A band-filling lower bound for the Hubbard model on the two-leg ladder with flux π at n = 5/6

Spin-½ electrons move on an infinite one-dimensional lattice with sites A and B in each cell. Each cell's bonds, with the far end's cell offset in brackets, are of two types:
  α: A–A(1), with t = 1; B–B(1), with t = −1
  β (rungs): A–B, with t = 1.5
Each site has three bonds.

  H = −Σ_bonds t T_ij + Σ_sites U d_i,

with T_ij = Σ_σ (c†_iσ c_jσ + h.c.), n_i = n_i↑ + n_i↓ and d_i = n_i↑ n_i↓. Here U = 4. There are n = 5/6 electrons per site, or 5/3 per cell, and e is the ground-state energy per site. How well does Pauli's principle for the Hubbard operators bound e?

Bounds are rounded outwards (lower ones down, upper ones up), and a tiny safety margin can shift even round values. Gaps and percentages come from the printed numbers.

All sites are equivalent, so a ground state averaged over lattice symmetries and spin rotations has ⟨n_iσ⟩ = 5/12. Split c_σ into ξ_σ = c_σ(1 − n_−σ) and η_σ = c_σ n_−σ. Their mean anticommutators are 7/12 and 5/12, with no cross term. On a site Σ_σ η†η = 2d and ξ†η = 0, so for any μ and λ, H − μN is a quadratic form in (ξ, η). Each level ε of the hopping matrix gives it the block [[ε − μ, ε − λ], [ε − λ, ε − μ + 2]]. Since 0 ≤ A†A ≤ {A, A†} for any sum A of these operators, the matching block of occupations lies between 0 and diag(7/12, 5/12). Its least energy f is the sum of the negative eigenvalues of that diagonal matrix times the form's block. They solve E² − τE + D = 0, with τ the product's trace and D its determinant. With both spins,
  e ≥ (5/6)μ + 2 avg f(ε),
where avg is the mean over the levels.

At wave number k the levels solve ε² − 4.25 − 2 cos 2k = 0. Let w sum the products of t over the walks of j steps from A to each site. By j:
    1: 1.5 on B; 1 on A(−1), A(1). Σw² = 4.25.
    2: 4.25 on A; 1 on A(−2), A(2). Σw² = 20.0625.
    3: 6.375 on B; 5.25 on A(−1), A(1); 1.5 on B(−2), B(2); 1 on A(−3), A(3). Σw² ≈ 102.27.
    4: 20.0625 on A; 8.5 on A(−2), A(2); 1 on A(−4), A(4). Σw² ≈ 549.00.
The moment M_j = avg ε^j is (−1)^j w at the start, and M_2j = Σw². So M_2 = 4.25, M_4 = 20.0625, M_6 ≈ 102.27 and M_8 ≈ 549.00, and odd ones vanish. Numbers marked ≈ are rounded from exact fractions, which the later steps use.

A site's |t| add up to 3.5, so x = ε/3.5 lies in [−1, 1], and any polynomial p(x) ≤ f there gives a bound. It suffices that p ≤ 0, p ≤ τ and p² − τp + D ≥ 0, which exact root isolation confirms. The mean of x^j is M_j/3.5^j, shown rounded where it is long.
  μ = 0.3, λ = −0.5: τ = ε + 8/15, D = (7/72)ε − 133/720, p = −1.334x² + 1.492x − 0.419, and 0.25 + 2(−0.419 − 1.334 × 17/49) gives e ≥ −1.5137.
  μ = −0.5, λ = −1.3: τ = ε + 4/3, D = (7/72)ε − 77/720, p = −0.223x⁴ + 0.839x³ − 1.087x² + 0.581x − 0.111, and −5/12 + 2(−0.111 − 1.087 × 17/49 − 0.223 × 0.13369) gives e ≥ −1.4526.
  μ = −0.4, λ = −1.3: τ = ε + 37/30, D = (7/144)ε − 511/2880, p = 0.419x⁶ − 0.641x⁵ − 0.373x⁴ + 1.329x³ − 1.112x² + 0.517x − 0.141, and −1/3 + 2(−0.141 − 1.112 × 17/49 − 0.373 × 0.13369 + 0.419 × 0.055632) gives e ≥ −1.4401.
For the last, with each entry rounded from its exact value:
ε | τ | D | roots | f | p
−3.5 | −2.267 | −0.348 | −2.411, 0.144 | −2.411 | −2.412
−2.625 | −1.392 | −0.305 | −1.584, 0.193 | −1.584 | −1.606
−1.75 | −0.517 | −0.263 | −0.832, 0.315 | −0.832 | −0.840
−0.875 | 0.358 | −0.220 | −0.323, 0.681 | −0.323 | −0.361
0 | 1.233 | −0.177 | −0.130, 1.363 | −0.130 | −0.141
0.875 | 2.108 | −0.135 | −0.062, 2.170 | −0.062 | −0.062
1.75 | 2.983 | −0.092 | −0.031, 3.014 | −0.031 | −0.031
2.625 | 3.858 | −0.050 | −0.013, 3.871 | −0.013 | −0.014
3.5 | 4.733 | −0.007 | −0.002, 4.735 | −0.002 | −0.002

Upper bounds come from trial states. Uncorrelated sites, filled at random so as to minimize just the on-site terms, have energy 0. A Hartree–Fock state in a doubled cell (local spins up to 0.12, hardly any net spin) gives e ≤ −1.1057. Matrix-product states of bond dimension 16, 40 and 100 give e ≤ −1.2160, −1.2341 and −1.2404. A gap is the distance from a lower bound to −1.2404, relative to the energy 1.2404 gained over the uncorrelated sites.

Higher degrees use longer walks:
highest degree allowed | μ | λ | lower bound | gap | seconds
2 | 0.3 | −0.5 | −1.5137 | 22% | 0.2
4 | −0.5 | −1.3 | −1.4526 | 17% | 0.2
6 | −0.4 | −1.3 | −1.4401 | 16% | 0.2
8 | −0.45 | −1.3 | −1.4225 | 15% | 0.3
12 | −0.45 | −1.3 | −1.4221 | 15% | 0.4
16 | −0.45 | −1.3 | −1.4220 | 15% | 0.8
24 | −0.45 | −1.3 | −1.4220 | 15% | 6

Bounding the two parts of H separately gives −1.7778 for the free band (at degree 24) and 0 for the on-site term, a gap of 43%. The table's last row closes 66% of that. With λ = μ, so that no multiple of ξ†η = 0 is added to H − μ Σ c†c, degree 24 gives −1.6439 in place of −1.4220.

Anderson's bound instead spreads one cell of H − μN over equivalent terms of an operator h on the sites A0 B0 A1 B1 A2 B2, numbered from 1, and takes its lowest level over all particle numbers. Symmetries may change signs of c, so within a type a hopping on a bond of opposite t counts with a minus sign. Sites are named by position, so B1 is site B of cell 1. The best weights, at μ = −0.02, round to
  h = −(T_13 + T_35)/2 + (T_24 + T_46)/2 − 0.94(T_12 + T_56)/2 − 0.56 T_34 + 1.98(d_1 + d_5)/2 + 1.98(d_2 + d_6)/2 + 2.02 d_3 + 2.02 d_4 − 0.02(n_1 + n_5)/2 − 0.02(n_2 + n_6)/2 + 0.04 n_3 + 0.04 n_4.
With 0, 1, 2, … electrons the lowest levels are about 0.00, −0.89, −1.72, −2.31, −2.64, −2.804, −2.792, −1.75, −0.51, 1.16, 2.91, 5.24, 8.08. The proved minimum gives e ≥ [−2.8045 − 0.02 × 5/3]/2 ≥ −1.4190. Keeping more decimals of the minimum gives −1.4189.
Below, n varies, and new upper bounds are from mean-field states.
n | separate parts | degree 24 | cluster | upper bound
1/4 | −0.6170 | −0.6139 | −0.6251 | −0.5865
1/2 | −1.1761 | −1.1315 | −1.1276 | −1.0156
3/4 | −1.6431 | −1.4210 | −1.3703 | −1.1113
5/6 | −1.7778 | −1.4220 | −1.4189 | −1.2404
1 | −2.0314 | −1.2698 | −1.2521 | −1.0313
The cluster beats the degree-24 bound at n = 1/2, 3/4, 5/6 and 1.

Result: −1.4189 ≤ e ≤ −1.2404, a gap of 14%. The lower bound comes from the cluster, as worked above. The best mean-field energy found, −1.1057, is too high by 0.1347 to 0.3132.